Onsager's bound for 38 line charges in a round harmonic trap

38 classical line charges (or point vortices) move in a plane: 10 of kind A (charge q = 2, stiffness s = 1), 10 of kind B (charge q = 1, stiffness s = 2), 15 of kind C (charge q = 3, stiffness s = 3) and 3 of kind D (charge q = 2, stiffness s = 6). A pair at distance r has the energy −qq′ ln r, and the trap gives each particle qsρ²/2, where ρ is its distance from the centre. Enclose the lowest energy E₀.

Bounds are rounded outwards (lower ones down, upper ones up). Percentage gaps come from the printed bounds.

Onsager's idea is to smear each charge over a disc of radius a. By Newton's theorem that can only lower the repulsions, and it adds the self-energy q²(1/8 − ½ ln a). The result is a charged fluid, whose energy is convex in its density, so it can't lie below the fluid's equilibrium.

The fluid. A layer that encloses the charge y balances at ρ² = y/s, and adds (y/2)(1 − ln(y/s)) per unit charge, whose integral is y²(3/8 − ¼ ln(y/s)). Stiffer kinds lie inside, with empty gaps between them.
kind | y | ρ | energy
D | 0 to 6 | 0 to 1 | 13.5
C | 6 to 51 | 1.414 to 4.123 | −874.2
B | 51 to 61 | 5.05 to 5.523 | −653.4
A | 61 to 81 | 7.81 to 9 | −2318.9
The total is −3833.0.

Smearing also raises a particle's trap energy by (1/4)qsa². The two costs are least at a² = q/s, when the disc has the fluid's density, and then total q²(3/8 − ½ ln a). The table uses the unrounded a.
kind | a | cost each | cost in all
A | 1.4142 | 0.80685 | 8.1
B | 0.7071 | 0.54829 | 5.5
C | 1 | 3.375 | 50.6
D | 0.5774 | 2.59861 | 7.8
Subtracting 72.0 gives E₀ ≥ −3905.0.

The best of 300 numerical descents gives −3905.0 ≤ E₀ ≤ −3892.5. Its particles lie at these ρ:
kind | fluid | crystal | 2a | median distance to the nearest particle of any kind
A | 7.81–9.00 | 10 at 8.36 | 2.83 | 3.72
B | 5.05–5.52 | 10 at 5.24–5.29 | 1.41 | 2.30
C | 1.41–4.12 | 5 at 1.99–2.10, 10 at 3.35–3.41 | 2.00 | 1.59
D | 0.00–1.00 | 3 at 0.58–0.59 | 1.15 | 1.00

Overlapping discs account for 2.7% of the gap (uncertified, from unrounded values): 15 CC pairs within 2.00, the closest at 1.59 (2.6%); 2 CD pairs within 1.58, the closest at 1.54 (under 0.1%) and 3 DD pairs within 1.15, the closest at 1.00 (0.1%). The rest is the smeared crystal's energy above the fluid's. Relative to Σq² = 197, the gap is 6.3%. Other shapes, each at its best size, do no better:
smearing | lower bound | gap
hollow rings | −3914.5 | 11%
Gaussian clouds | −3908.8 | 8.3%
discs of one radius, 0.966 | −3910.2 | 9.0%